Raising a lower bound one three-body moment at a time: 6 electrons in 5 orbitals of triplet acetyl fluoride

Triplet acetyl fluoride (C₂H₃FO, SMILES CC(=O)F, with its heavy atoms numbered from the left). Bond lengths in Å: C1–C2 1.57. We keep 6 electrons in 5 localized ROHF/6-31G orbitals of the triplet, and freeze the other 26. Filled in the mean field: 1 = sp(O), 2 = σ(C1–C2). Half filled: 3 = p(O), 4 = sp(C2). Empty: 5 = σ*(C1–C2).

Let a_p and b_p remove an up and a down electron from orbital p, and E_pq = a_p†a_q + b_p†b_q. Then H = Σ h_pq E_pq + ½ Σ (pq|rs) (E_pq E_rs − δ_qr E_ps) is defined by these rounded integrals, with h_pq = h_qp and (pq|rs) = (qp|rs) = (rs|pq). Any others are set to zero. That can drop small repulsion integrals, apart from their mean field, which we add to h. With that and the rounding, this H is only a model of the active space. Energies are in millihartree.
h11 = −3404, h22 = −2761, h33 = −2987, h44 = −2286, h55 = −1817, h12 = −2, h13 = 33, h14 = −14, h15 = −5, h23 = 173, h24 = −19, h25 = 240, h34 = −24, h35 = 110, h45 = −33
(11|11) = 885, (11|22) = 286, (11|33) = 725, (11|44) = 336, (11|55) = 276, (22|22) = 658, (22|33) = 335, (22|44) = 446, (22|55) = 604, (33|33) = 757, (33|44) = 361, (33|55) = 321, (44|44) = 589, (44|55) = 439, (55|55) = 604
(12|12) = 4, (13|13) = 115, (14|14) = 19, (15|15) = 4, (23|23) = 32, (24|24) = 33, (25|25) = 145, (34|34) = 6, (35|35) = 18, (45|45) = 30
(11|12) = 11, (11|13) = −2, (11|14) = 36, (11|15) = −7, (11|23) = −85, (11|24) = −3, (11|25) = −29, (11|34) = −4, (11|35) = −67, (11|45) = 21, (22|12) = −10, (22|13) = −18, (22|14) = −7, (22|15) = 10, (22|23) = 61, (22|24) = −11, (22|25) = −39, (22|34) = −6, (22|35) = 17, (22|45) = −25, (33|12) = 3, (33|13) = 3, (33|14) = 14, (33|15) = −3, (33|23) = −86, (33|24) = −5, (33|25) = −32, (33|34) = −3, (33|35) = −62, (33|45) = 20, (44|12) = −7, (44|14) = −24, (44|23) = 5, (44|24) = 42, (44|25) = −108, (44|34) = 2, (44|35) = −16, (44|45) = 11, (55|12) = −9, (55|13) = −13, (55|14) = −8, (55|15) = 7, (55|23) = 56, (55|24) = −17, (55|25) = −20, (55|34) = −7, (55|35) = 22, (55|45) = −17
(12|13) = −17, (12|15) = 2, (12|23) = −2, (12|25) = 4, (13|14) = −2, (13|15) = −18, (13|23) = −2, (13|24) = 2, (13|25) = −2, (13|34) = −2, (13|45) = 3, (14|15) = 2, (14|23) = −3, (14|24) = −6, (14|25) = 5, (14|35) = −2, (15|23) = 2, (15|25) = −2, (15|45) = −2, (23|24) = −4, (23|25) = 13, (23|35) = 18, (23|45) = −12, (24|25) = −22, (24|34) = 3, (24|35) = −6, (24|45) = −16, (25|34) = −5, (25|35) = 31, (25|45) = −23, (35|45) = −8

E₀ is the lowest energy of this finite-basis H for N↑ = 4 up and N↓ = 2 down electrons. Write u_p = a_p†a_p and d_p = b_p†b_p for the occupations. ⟨H⟩ is linear in the moments, the expectation values of normal-ordered products, which make up the reduced density matrices (RDMs). As H is real, we can take the state to be real, so that a product and its adjoint have the same moment. Minimizing ⟨H⟩ over all values of the moments that meet a chosen set of necessary conditions is a semidefinite program, and gives a lower bound (the variational 2-RDM method, or bootstrap).

The N-representability conditions that we impose are:
- Sum rules: ⟨(N↑ − 4)X⟩ = ⟨(N↓ − 2)X⟩ = 0, where X is 1, a_p†a_q or b_p†b_q.
- Products of occupations have the moments of some probability distribution over determinants. Any other moment has the box bounds ±0.5.
- The square O†O has ⟨O†O⟩ ≥ 0 for every real combination O of the operators in a chosen basis, so that their moment matrix ⟨A†B⟩ is positive semidefinite. It has a block for each way of changing N↑ and N↓: a†a (with b†b and 1), a†b, b†a, aa, ba, bb, a†a†, a†b†, b†b†, a, b, a† and b†. Complete blocks give the P (pair), Q (hole pair) and G (particle–hole) conditions.

This H is small enough to diagonalize, so we do that first. To make a trial state, we take the main kets of the exact lowest state, and optimize and round their amplitudes. This trial state, which we don't normalize, gives an upper bound. In its kets, pq creates the singlet pair a_p†b_q† + a_q†b_p†, pp creates a_p†b_p†, and a lone p creates a_p†.
ψ = 50|11 22 3 4⟩ − 4|11 55 3 4⟩ − |11 34 2 5⟩ + |11 55 2 3⟩ + |11 55 2 4⟩
Its energy is U ≈ −11098.066, and its correlation energy, counted from its first ket, is 14.1. The orbitals hold 2.00, 1.99, 1.00, 1.00 and 0.02 electrons, each rounded separately. By the gap we mean U minus the lower bound, and by a gain or loss a rise or fall of the lower bound.

Let T be a product that moves one or two electrons, and let Π project on a pattern of occupations of some spin orbitals that T leaves alone, its spectators. The Cauchy–Schwarz inequality gives |⟨ΠT⟩| ≤ √(⟨ΠT†T⟩⟨ΠTT†⟩), which is the condition from a 2×2 moment matrix. For T = a1†a2, say, T†T = u2(1 − u1) and TT† = u1(1 − u2). So the right side has the probabilities of the determinants that ΠT acts on and leads to, and our distribution gives both. With one spectator for a T that moves two electrons, or two for a T that moves one, the left sides for all the patterns share a single new three-body moment z: the average of T times the spectators' occupations. Each confines z to an interval, and if the intervals don't meet, the minimizer is ruled out.

We start with these operators in the basis:
Complete blocks: a†a†, a†b†, b†b†
The bound is then −11262.3.

At each step we add one three-body moment with its inequalities. A candidate's conflict is the highest lower end of its intervals minus the lowest upper end, which is never positive in a true state. We work it out for every new moment whose patterns can all occur. Where it is positive, we shortlist the moments with the largest conflicts, the best by a cheap score that uses ψ, and a few at random. We try each candidate by solving again, and keep the best. Those that we show or work through are picked afterwards: the winner, and a random sample of the others. Choices are made before rounding, and ties or very near ties are broken arbitrarily. Gains, losses and computed bounds follow from the rounded gaps, so a very small gain or loss shows as zero. Moments, matrix entries, weights and other diagnostics are each rounded from unrounded values, so they can disagree in the last digits, or show as zero when small. Numbers are computed in floating point unless they are called proved. Proved bounds are rounded outwards, and the windows between them come from the printed numbers. By the minimizer we mean the optimal moments, taken near their analytic centre if they aren't unique.

Step 1. The gap is 164.2. We try 18 candidates, and show 7.
The off-diagonal moments that lower the minimizer's energy most, relative to ψ, are ⟨u1b3†b5⟩ = 0.47 (0.00 in ψ; coefficient −134 in ⟨H⟩, counting every term with this moment), ⟨u3b3†b5⟩ = 0.49 (0.00 in ψ; coefficient −124 in ⟨H⟩), ⟨d1b3†b5⟩ = 0.47 (0.00 in ψ; coefficient −98 in ⟨H⟩) and ⟨b2†b5⟩ = −0.07 (0.00 in ψ; coefficient 480 in ⟨H⟩).
The minimizer's likeliest determinants have these probabilities (and in ψ): u1u2u3u4d1d2 0.92 (0.99), u1u2u3u5d1d2 0.027 (0.0000), u1u3u4u5d1d3 0.019 (0.0000), u1u2u4u5d1d2 0.015 (0.0000), u1u2u4u5d1d3 0.011 (0.0004), u1u2u3u5d1d4 0.0062 (0.0004), u1u3u4u5d1d4 0.0037 (0.0000).
(a) Take T = b3†b4 and z = ⟨u4d5T⟩. The minimizer has ⟨T⟩ = 0.49 (0.00 in ψ; coefficient −48 in ⟨H⟩), ⟨u4T⟩ = 0.46 (0.00 in ψ; coefficient 4 in ⟨H⟩) and ⟨d5T⟩ = −0.48 (0.00 in ψ; coefficient 2 in ⟨H⟩).
For u4 = 1 and d5 = 1, |z| ≤ √(0.00029 × 0.000045) = 0.00.
For u4 = 1 and d5 = 0, |⟨u4T⟩ − z| ≤ √(0.0037 × 0.031) = 0.01, so 0.45 ≤ z ≤ 0.47.
For u4 = 0 and d5 = 1, |⟨d5T⟩ − z| ≤ √(0 × 0) = 0.00, so −0.48 ≤ z ≤ −0.48.
For u4 = 0 and d5 = 0, |⟨T⟩ − ⟨u4T⟩ − ⟨d5T⟩ + z| ≤ √(0.0062 × 0) = 0.00, so −0.51 ≤ z ≤ −0.51.
The conflict is 0.96, and adding z gains 53.0.
(b) Take T = b3†b5 and z = ⟨u3d4T⟩. The minimizer has ⟨T⟩ = 0.47 (0.00 in ψ; coefficient 220 in ⟨H⟩), ⟨u3T⟩ = 0.49 (0.00 in ψ; coefficient −124 in ⟨H⟩) and ⟨d4T⟩ = −0.46 (0.00 in ψ; coefficient −32 in ⟨H⟩).
For u3 = 1 and d4 = 1, |z| ≤ √(0.00029 × 0.00029) = 0.00.
For u3 = 1 and d4 = 0, |⟨u3T⟩ − z| ≤ √(0 × 0.020) = 0.00, so 0.49 ≤ z ≤ 0.49.
For u3 = 0 and d4 = 1, |⟨d4T⟩ − z| ≤ √(0 × 0) = 0.00, so −0.46 ≤ z ≤ −0.46.
For u3 = 0 and d4 = 0, |⟨T⟩ − ⟨u3T⟩ − ⟨d4T⟩ + z| ≤ √(0 × 0.011) = 0.00, so −0.44 ≤ z ≤ −0.44.
The conflict is 0.95, and adding z gains 34.6.
Other candidates:
T | spectators | conflict | gain
a1†b1†b4a2 | d2 | 0.0011 | 0.0
b3†b4 | u2, d5 | 1.0 | 52.4
b3†b4 | u3, d5 | 1.0 | 53.0
b3†b5 | u1, d4 | 0.93 | 32.9
b3†b5 | u2, d4 | 0.94 | 34.6
We keep T = b3†b4 with spectators u4 and d5.

Step 2. The gap is 111.2. We try 16 candidates, and show 9.
(a) Take T = b3†b5 and z = ⟨u4d2T⟩. The minimizer has ⟨T⟩ = 0.38 (0.00 in ψ; coefficient 220 in ⟨H⟩), ⟨u4T⟩ = 0.40 (0.00 in ψ; coefficient −32 in ⟨H⟩) and ⟨d2T⟩ = 0.36 (0.00 in ψ; coefficient 8 in ⟨H⟩).
For u4 = 1 and d2 = 1, |z| ≤ √(0 × 0.00019) = 0.00.
For u4 = 1 and d2 = 0, |⟨u4T⟩ − z| ≤ √(0 × 0.032) = 0.00, so 0.40 ≤ z ≤ 0.40.
For u4 = 0 and d2 = 1, |⟨d2T⟩ − z| ≤ √(0 × 0.00052) = 0.00, so 0.36 ≤ z ≤ 0.36.
For u4 = 0 and d2 = 0, |⟨T⟩ − ⟨u4T⟩ − ⟨d2T⟩ + z| ≤ √(0 × 0.0050) = 0.00, so 0.38 ≤ z ≤ 0.38.
The conflict is 0.40, and adding z gains 11.2.
(b) Take T = b3†b5 and z = ⟨u4d4T⟩. The minimizer has ⟨T⟩ = 0.38 (0.00 in ψ; coefficient 220 in ⟨H⟩), ⟨u4T⟩ = 0.40 (0.00 in ψ; coefficient −32 in ⟨H⟩) and ⟨d4T⟩ = −0.36 (0.00 in ψ; coefficient −32 in ⟨H⟩).
For u4 = 1 and d4 = 1, |z| ≤ √(0 × 0.00077) = 0.00.
For u4 = 1 and d4 = 0, |⟨u4T⟩ − z| ≤ √(0 × 0.031) = 0.00, so 0.40 ≤ z ≤ 0.40.
For u4 = 0 and d4 = 1, |⟨d4T⟩ − z| ≤ √(0 × 0) = 0.00, so −0.36 ≤ z ≤ −0.36.
For u4 = 0 and d4 = 0, |⟨T⟩ − ⟨u4T⟩ − ⟨d4T⟩ + z| ≤ √(0 × 0.0055) = 0.00, so −0.34 ≤ z ≤ −0.34.
The conflict is 0.76, and adding z gains 11.3.
Other candidates:
T | spectators | conflict | gain
b1†b2 | u2, d4 | 0.00037 | 0.0
b3†b5 | u2, d4 | 0.75 | 12.8
b3†b5 | u4, d1 | 0.40 | 10.1
b3†b5 | u5, d4 | 0.78 | 15.3
a4†b3†b4a5 | d1 | 0.044 | 0.3
b4†b5 | u2, d3 | 0.59 | 7.1
a3†b4†b5a5 | d2 | 0.15 | 3.0
We keep T = b3†b5 with spectators u5 and d4.

Step 3. The gap is 95.9. We try 15 candidates, and show 7.
Off the diagonal, the energy is lowered most by ⟨b2†b5⟩ = −0.07 (0.00 in ψ; coefficient 480 in ⟨H⟩), ⟨b4†b5⟩ = 0.44 (0.00 in ψ; coefficient −66 in ⟨H⟩), ⟨d4b2†b5⟩ = 0.14 (0.00 in ψ; coefficient −184 in ⟨H⟩) and ⟨d4a2†a5⟩ = 0.12 (0.00 in ψ; coefficient −216 in ⟨H⟩).
(a) Take T = b4†b5 and z = ⟨u3d2T⟩. The minimizer has ⟨T⟩ = 0.44 (0.00 in ψ; coefficient −66 in ⟨H⟩), ⟨u3T⟩ = 0.41 (0.00 in ψ; coefficient 40 in ⟨H⟩) and ⟨d2T⟩ = 0.50 (0.00 in ψ; coefficient −6 in ⟨H⟩).
For u3 = 1 and d2 = 1, |z| ≤ √(0 × 0.00040) = 0.00.
For u3 = 1 and d2 = 0, |⟨u3T⟩ − z| ≤ √(0.00067 × 0.0059) = 0.00, so 0.41 ≤ z ≤ 0.41.
For u3 = 0 and d2 = 1, |⟨d2T⟩ − z| ≤ √(0 × 0) = 0.00, so 0.50 ≤ z ≤ 0.50.
For u3 = 0 and d2 = 0, |⟨T⟩ − ⟨u3T⟩ − ⟨d2T⟩ + z| ≤ √(0 × 0) = 0.00, so 0.47 ≤ z ≤ 0.47.
The conflict is 0.50, and adding z gains 18.7.
(b) Take T = b4†b5 and z = ⟨u4d2T⟩. The minimizer has ⟨T⟩ = 0.44 (0.00 in ψ; coefficient −66 in ⟨H⟩), ⟨u4T⟩ = 0.42 (0.00 in ψ; coefficient 22 in ⟨H⟩) and ⟨d2T⟩ = 0.50 (0.00 in ψ; coefficient −6 in ⟨H⟩).
For u4 = 1 and d2 = 1, |z| ≤ √(0 × 0.000017) = 0.00.
For u4 = 1 and d2 = 0, |⟨u4T⟩ − z| ≤ √(0.00067 × 0.0026) = 0.00, so 0.42 ≤ z ≤ 0.42.
For u4 = 0 and d2 = 1, |⟨d2T⟩ − z| ≤ √(0 × 0.00038) = 0.00, so 0.50 ≤ z ≤ 0.50.
For u4 = 0 and d2 = 0, |⟨T⟩ − ⟨u4T⟩ − ⟨d2T⟩ + z| ≤ √(0 × 0.0033) = 0.00, so 0.48 ≤ z ≤ 0.48.
The conflict is 0.50, and adding z gains 17.6.
Other candidates:
T | spectators | conflict | gain
a2†b1†b5a4 | d3 | 0.0035 | 0.1
b4†b5 | u1, d2 | 0.50 | 16.6
b4†b5 | u2, d1 | 0.45 | 11.4
b4†b5 | u2, d2 | 0.51 | 16.8
b4†b5 | u2, d3 | 0.95 | 16.7
We keep T = b4†b5 with spectators u3 and d2.

Step 4. The gap is 77.2. We try 18 candidates, and show 7.
The minimizer's likeliest determinants have these probabilities (and in ψ): u1u2u3u4d1d2 0.92 (0.99), u1u3u4u5d1d3 0.027 (0.0000), u1u2u3u5d1d2 0.016 (0.0000), u1u2u3u5d1d3 0.012 (0.0000), u1u2u4u5d1d3 0.010 (0.0004), u1u2u4u5d1d2 0.0046 (0.0000), u1u2u3u5d1d4 0.0037 (0.0004).
(a) Take T = b2†b5 and z = ⟨u5d4T⟩. The minimizer has ⟨T⟩ = −0.063 (0.00 in ψ; coefficient 480 in ⟨H⟩), ⟨u5T⟩ = −0.045 (0.00 in ψ; coefficient −40 in ⟨H⟩) and ⟨d4T⟩ = 0.089 (0.00 in ψ; coefficient −184 in ⟨H⟩).
For u5 = 1 and d4 = 1, |z| ≤ √(0.000036 × 0.00032) = 0.000.
For u5 = 1 and d4 = 0, |⟨u5T⟩ − z| ≤ √(0.00063 × 0.023) = 0.004, so −0.049 ≤ z ≤ −0.041.
For u5 = 0 and d4 = 1, |⟨d4T⟩ − z| ≤ √(0 × 0) = 0.000, so 0.089 ≤ z ≤ 0.089.
For u5 = 0 and d4 = 0, |⟨T⟩ − ⟨u5T⟩ − ⟨d4T⟩ + z| ≤ √(0.00026 × 0.92) = 0.015, so 0.092 ≤ z ≤ 0.122.
The conflict is 0.133, and adding z gains 8.1.
(b) Take T = a4†b3†b4a5 and z = ⟨d1T⟩. The minimizer has ⟨T⟩ = 0.037 (0.00 in ψ; coefficient 0 in ⟨H⟩).
For d1 = 1, |z| ≤ √(0.0037 × 0.00040) = 0.001.
For d1 = 0, |⟨T⟩ − z| ≤ √(0.00022 × 0.00088) = 0.000, so 0.037 ≤ z ≤ 0.037.
The conflict is 0.036, and adding z gains 0.2.
Other candidates:
T | spectators | conflict | gain
a2†a5 | d1, d4 | 0.13 | 9.2
a2†a5 | d2, d4 | 0.13 | 9.5
a2†a5 | d3, d4 | 0.15 | 9.2
a3†a5 | d4, d5 | 0.18 | 6.0
a4†a5 | d3, d5 | 0.24 | 6.0
We keep T = a2†a5 with spectators d2 and d4.

Step 5. The gap is 67.7. We try 19 candidates, and show 9.
Off the diagonal, the energy is lowered most by ⟨d4b2†b5⟩ = 0.10 (0.00 in ψ; coefficient −184 in ⟨H⟩), ⟨a2†b2†b5a5⟩ = −0.14 (−0.08 in ψ; coefficient 290 in ⟨H⟩), ⟨a2†a5⟩ = −0.04 (0.00 in ψ; coefficient 480 in ⟨H⟩) and ⟨b2†b5⟩ = −0.026 (0.000 in ψ; coefficient 480 in ⟨H⟩).
Take T = a4†b4†b5a5 and z = ⟨d1T⟩. The minimizer has ⟨T⟩ = −0.162 (0.00 in ψ; coefficient 60 in ⟨H⟩).
For d1 = 1, |z| ≤ √(0 × 0.00016) = 0.000.
For d1 = 0, |⟨T⟩ − z| ≤ √(0 × 0.000035) = 0.000, so −0.162 ≤ z ≤ −0.162.
The conflict is 0.162, and adding z gains 7.3.
Other candidates:
T | spectators | conflict | gain
a4†a5 | d4, d5 | 0.17 | 5.9
b2†b3 | u2, d4 | 0.13 | 2.5
b2†b5 | u1, d4 | 0.10 | 3.7
b2†b5 | u2, d3 | 0.10 | 3.9
b2†b5 | u3, d4 | 0.12 | 5.8
b2†b5 | u4, d3 | 0.10 | 4.6
b2†b5 | u5, d4 | 0.13 | 6.2
b2†b5†b4b3 | u1 | 0.10 | 0.3
We keep T = a4†b4†b5a5 with spectator d1.

Step 6. The gap is 60.4. We try 19 candidates, and show 10.
(a) Take T = b2†b4 and z = ⟨u2d5T⟩. The minimizer has ⟨T⟩ = 0.048 (0.00 in ψ; coefficient −38 in ⟨H⟩), ⟨u2T⟩ = 0.031 (0.000 in ψ; coefficient −22 in ⟨H⟩) and ⟨d5T⟩ = −0.139 (0.00 in ψ; coefficient 12 in ⟨H⟩).
For u2 = 1 and d5 = 1, |z| ≤ √(0 × 0.00000029) = 0.000.
For u2 = 1 and d5 = 0, |⟨u2T⟩ − z| ≤ √(0.0112 × 0.946) = 0.103, so −0.072 ≤ z ≤ 0.134.
For u2 = 0 and d5 = 1, |⟨d5T⟩ − z| ≤ √(0.000017 × 0.00000028) = 0.000, so −0.139 ≤ z ≤ −0.139.
For u2 = 0 and d5 = 0, |⟨T⟩ − ⟨u2T⟩ − ⟨d5T⟩ + z| ≤ √(0.010 × 0.0017) = 0.004, so −0.160 ≤ z ≤ −0.152.
The conflict is 0.152, and adding z gains 1.7.
(b) Take T = b2†b5 and z = ⟨u5d3T⟩. The minimizer has ⟨T⟩ = −0.004 (0.000 in ψ; coefficient 480 in ⟨H⟩), ⟨u5T⟩ = −0.023 (0.000 in ψ; coefficient −40 in ⟨H⟩) and ⟨d3T⟩ = −0.107 (0.00 in ψ; coefficient −100 in ⟨H⟩).
For u5 = 1 and d3 = 1, |z| ≤ √(0.0000025 × 0.00024) = 0.000.
For u5 = 1 and d3 = 0, |⟨u5T⟩ − z| ≤ √(0.0017 × 0.014) = 0.005, so −0.028 ≤ z ≤ −0.018.
For u5 = 0 and d3 = 1, |⟨d3T⟩ − z| ≤ √(0 × 0.0012) = 0.000, so −0.107 ≤ z ≤ −0.107.
For u5 = 0 and d3 = 0, |⟨T⟩ − ⟨u5T⟩ − ⟨d3T⟩ + z| ≤ √(0.00043 × 0.93) = 0.020, so −0.146 ≤ z ≤ −0.106.
The conflict is 0.107, and adding z gains 5.5.
Other candidates:
T | spectators | conflict | gain
a3†a5 | d3, d5 | 0.19 | 7.1
a3†a5 | d4, d5 | 0.17 | 7.5
a4†a5 | d3, d5 | 0.18 | 4.1
b2†b5 | u1, d3 | 0.11 | 3.6
b2†b5 | u2, d4 | 0.11 | 3.9
b2†b5 | u3, d3 | 0.11 | 6.5
b2†b5 | u3, d4 | 0.13 | 6.6
b1†b3†b5b4 | u5 | 0.0056 | 0.0
We keep T = a3†a5 with spectators d4 and d5.

Step 7. The gap is 52.9. We try 21 candidates, and show 7.
Off the diagonal, the energy is lowered most by ⟨a2†b2†b5a5⟩ = −0.15 (−0.08 in ψ; coefficient 290 in ⟨H⟩), ⟨d4b2†b5⟩ = 0.11 (0.00 in ψ; coefficient −184 in ⟨H⟩), ⟨b2†b3⟩ = −0.05 (0.00 in ψ; coefficient 346 in ⟨H⟩) and ⟨a2†a5⟩ = −0.028 (0.000 in ψ; coefficient 480 in ⟨H⟩).
The minimizer's likeliest determinants have these probabilities (and in ψ): u1u2u3u4d1d2 0.94 (0.99), u1u3u4u5d1d3 0.013 (0.0000), u1u2u3u5d1d4 0.011 (0.0004), u1u2u4u5d1d3 0.010 (0.0004), u1u3u4u5d1d4 0.0090 (0.0000), u1u2u3u5d1d3 0.0023 (0.0000), u1u2u3u5d1d2 0.0021 (0.0000).
Take T = b2†b5 and z = ⟨u1d4T⟩. The minimizer has ⟨T⟩ = 0.008 (0.000 in ψ; coefficient 480 in ⟨H⟩), ⟨u1T⟩ = 0.008 (0.000 in ψ; coefficient −58 in ⟨H⟩) and ⟨d4T⟩ = 0.113 (0.00 in ψ; coefficient −184 in ⟨H⟩).
For u1 = 1 and d4 = 1, |z| ≤ √(0.000015 × 0.00042) = 0.000.
For u1 = 1 and d4 = 0, |⟨u1T⟩ − z| ≤ √(0.00265 × 0.95) = 0.050, so −0.042 ≤ z ≤ 0.058.
For u1 = 0 and d4 = 1, |⟨d4T⟩ − z| ≤ √(0 × 0.000030) = 0.000, so 0.113 ≤ z ≤ 0.113.
For u1 = 0 and d4 = 0, |⟨T⟩ − ⟨u1T⟩ − ⟨d4T⟩ + z| ≤ √(0 × 0.00017) = 0.000, so 0.113 ≤ z ≤ 0.113.
The conflict is 0.113, and adding z gains 4.0.
Other candidates:
T | spectators | conflict | gain
b2†b4 | u4, d5 | 0.14 | 1.4
b2†b4 | u5, d5 | 0.16 | 3.0
b2†b5 | u2, d3 | 0.11 | 4.2
b2†b5 | u3, d4 | 0.12 | 4.7
b2†b5 | u4, d3 | 0.11 | 4.1
a2†b2†b5a5 | d4 | 0.11 | 5.3
We keep T = a2†b2†b5a5 with spectator d4.

Step 8. The gap is 47.6. We try 16 candidates, and show 9.
(a) Take T = b2†b5 and z = ⟨u3d4T⟩. The minimizer has ⟨T⟩ = 0.014 (0.000 in ψ; coefficient 480 in ⟨H⟩), ⟨u3T⟩ = 0.019 (0.000 in ψ; coefficient −64 in ⟨H⟩) and ⟨d4T⟩ = 0.138 (0.00 in ψ; coefficient −184 in ⟨H⟩).
For u3 = 1 and d4 = 1, |z| ≤ √(0.0000081 × 0.00085) = 0.000.
For u3 = 1 and d4 = 0, |⟨u3T⟩ − z| ≤ √(0.0144 × 0.954) = 0.117, so −0.098 ≤ z ≤ 0.136.
For u3 = 0 and d4 = 1, |⟨d4T⟩ − z| ≤ √(0 × 0) = 0.000, so 0.138 ≤ z ≤ 0.138.
For u3 = 0 and d4 = 0, |⟨T⟩ − ⟨u3T⟩ − ⟨d4T⟩ + z| ≤ √(0.000012 × 0.0024) = 0.000, so 0.143 ≤ z ≤ 0.143.
The conflict is 0.143, and adding z gains 6.6.
(b) Take T = a3†b5†b1a4 and z = ⟨d3T⟩. The minimizer has ⟨T⟩ = 0.00054 (0.0000 in ψ; coefficient 0 in ⟨H⟩).
For d3 = 1, |z| ≤ √(0.011 × 0.00000067) = 0.00009.
For d3 = 0, |⟨T⟩ − z| ≤ √(0.0036 × 0.0000014) = 0.00007, so 0.00047 ≤ z ≤ 0.00061.
The conflict is 0.00038, and adding z gains 0.0.
Other candidates:
T | spectators | conflict | gain
b2†b3 | u2, d4 | 0.090 | 2.6
b2†b5 | u1, d4 | 0.14 | 5.9
b2†b5 | u2, d4 | 0.14 | 6.3
b2†b5 | u3, d3 | 0.14 | 6.5
b2†b5 | u4, d3 | 0.14 | 6.1
b2†b5 | u4, d4 | 0.14 | 6.3
b2†b5 | u5, d3 | 0.15 | 6.1
We keep T = b2†b5 with spectators u3 and d4.

Step 9. The gap is 41.0. We try 18 candidates, and show 8.
Off the diagonal, the energy is lowered most by ⟨b2†b5⟩ = −0.05 (0.00 in ψ; coefficient 480 in ⟨H⟩), ⟨a2†a5⟩ = −0.025 (0.000 in ψ; coefficient 480 in ⟨H⟩), ⟨b2†b3⟩ = −0.023 (0.000 in ψ; coefficient 346 in ⟨H⟩) and ⟨a2†b3†b5a5⟩ = −0.12 (0.00 in ψ; coefficient 62 in ⟨H⟩).
(a) Take T = a4†a5 and z = ⟨d3d5T⟩. The minimizer has ⟨T⟩ = 0.03 (0.000 in ψ; coefficient −66 in ⟨H⟩), ⟨d3T⟩ = −0.07 (0.00 in ψ; coefficient 40 in ⟨H⟩) and ⟨d5T⟩ = 0.12 (0.00 in ψ; coefficient −34 in ⟨H⟩).
For d3 = 1 and d5 = 1, |z| ≤ √(0 × 0) = 0.00.
For d3 = 1 and d5 = 0, |⟨d3T⟩ − z| ≤ √(0.0026 × 0.00063) = 0.00, so −0.07 ≤ z ≤ −0.07.
For d3 = 0 and d5 = 1, |⟨d5T⟩ − z| ≤ √(0.000005 × 0.000022) = 0.00, so 0.12 ≤ z ≤ 0.12.
For d3 = 0 and d5 = 0, |⟨T⟩ − ⟨d3T⟩ − ⟨d5T⟩ + z| ≤ √(0.018 × 0.95) = 0.13, so −0.11 ≤ z ≤ 0.15.
The conflict is 0.19, and adding z gains 4.6.
(b) Take T = b2†b3 and z = ⟨u4d4T⟩. The minimizer has ⟨T⟩ = −0.023 (0.000 in ψ; coefficient 346 in ⟨H⟩), ⟨u4T⟩ = −0.018 (0.000 in ψ; coefficient 10 in ⟨H⟩) and ⟨d4T⟩ = 0.106 (0.00 in ψ; coefficient 4 in ⟨H⟩).
For u4 = 1 and d4 = 1, |z| ≤ √(0 × 0.00079) = 0.000.
For u4 = 1 and d4 = 0, |⟨u4T⟩ − z| ≤ √(0.0104 × 0.949) = 0.099, so −0.117 ≤ z ≤ 0.081.
For u4 = 0 and d4 = 1, |⟨d4T⟩ − z| ≤ √(0.0010 × 0) = 0.000, so 0.106 ≤ z ≤ 0.106.
For u4 = 0 and d4 = 0, |⟨T⟩ − ⟨u4T⟩ − ⟨d4T⟩ + z| ≤ √(0.0016 × 0.0054) = 0.003, so 0.108 ≤ z ≤ 0.114.
The conflict is 0.108, and adding z gains 2.7.
Other candidates:
T | spectators | conflict | gain
a4†a5 | d4, d5 | 0.17 | 4.6
b2†b3 | u3, d4 | 0.11 | 2.7
b2†b3 | u3, d5 | 0.11 | 2.7
b2†b3 | u4, d5 | 0.11 | 2.6
b2†b3 | u5, d5 | 0.11 | 3.5
a3†b3†b4a5 | d5 | 0.0029 | 0.0
We keep T = a4†a5 with spectators d3 and d5.

Step 10. The gap is 36.4. We try 18 candidates, and show 10.
The minimizer's likeliest determinants have these probabilities (and in ψ): u1u2u3u4d1d2 0.95 (0.99), u1u3u4u5d1d5 0.011 (0.0063), u1u2u4u5d1d3 0.010 (0.0004), u1u2u3u5d1d4 0.0084 (0.0004), u1u2u4u5d1d4 0.0045 (0.0000), u1u3u4u5d1d2 0.0037 (0.0000), u1u3u4u5d1d4 0.0018 (0.0000).
(a) Take T = a3†b3†b4a5 and z = ⟨d5T⟩. The minimizer has ⟨T⟩ = −0.0051 (0.000 in ψ; coefficient 0 in ⟨H⟩).
For d5 = 1, |z| ≤ √(0 × 0) = 0.0000.
For d5 = 0, |⟨T⟩ − z| ≤ √(0.0045 × 0.00107) = 0.0022, so −0.0073 ≤ z ≤ −0.0029.
The conflict is 0.0029, and adding z gains 0.0.
(b) Take T = a2†b4†b1a4 and z = ⟨d3T⟩. The minimizer has ⟨T⟩ = −0.00190 (0.0000 in ψ; coefficient −12 in ⟨H⟩).
For d3 = 1, |z| ≤ √(0 × 0.0013) = 0.00000.
For d3 = 0, |⟨T⟩ − z| ≤ √(0.015 × 0) = 0.00000, so −0.00190 ≤ z ≤ −0.00190.
The conflict is 0.00190, and adding z gains 0.0.
Other candidates:
T | spectators | conflict | gain
b2†b3 | u1, d4 | 0.10 | 2.3
b2†b3 | u1, d5 | 0.10 | 2.4
b2†b3 | u2, d5 | 0.10 | 4.1
b2†b3 | u3, d5 | 0.10 | 2.7
b2†b3 | u5, d5 | 0.10 | 4.8
a2†b3†b5a5 | d1 | 0.12 | 5.0
a2†b3†b5a5 | d2 | 0.12 | 5.0
a2†b3†b5a5 | d4 | 0.12 | 5.0
We keep T = a2†b3†b5a5 with spectator d1.

With 10 three-body moments, the bound is −11129.5 and the gap is 31.4. We stop here to keep the program small. This is what each of the earlier moments is now worth:
T | spectators | gain when added | loss if removed now
b3†b4 | u4, d5 | 53.0 | 36.8
b3†b5 | u5, d4 | 15.3 | 34.4
b4†b5 | u3, d2 | 18.7 | 7.7
a2†a5 | d2, d4 | 9.5 | 12.2
a4†b4†b5a5 | d1 | 7.3 | 7.0
a3†a5 | d4, d5 | 7.5 | 5.7
a2†b2†b5a5 | d4 | 5.3 | 9.4
b2†b5 | u3, d4 | 6.6 | 6.8
a4†a5 | d3, d5 | 4.6 | 5.0
For comparison, complete P, Q and G conditions with our distribution over determinants but none of these inequalities would leave a gap of 1.285. Adding the T1 and T2 conditions as well, ⟨O†O + OO†⟩ ≥ 0 for every cubic O, would leave 1.285.

The sum-of-squares certificate for the conditions that we chose, rounded to rational numbers and verified in exact arithmetic, proves E₀ ≥ −11129.5.

With the trial state, we have proved −11129.5 ≤ E₀ ≤ −11098.0, a window of 31.5, or 2.2 times ψ's correlation energy. Our earlier diagonalization gave E₀ ≈ −11099.4, so the lower bound is off by 30.1 and the upper by 1.4.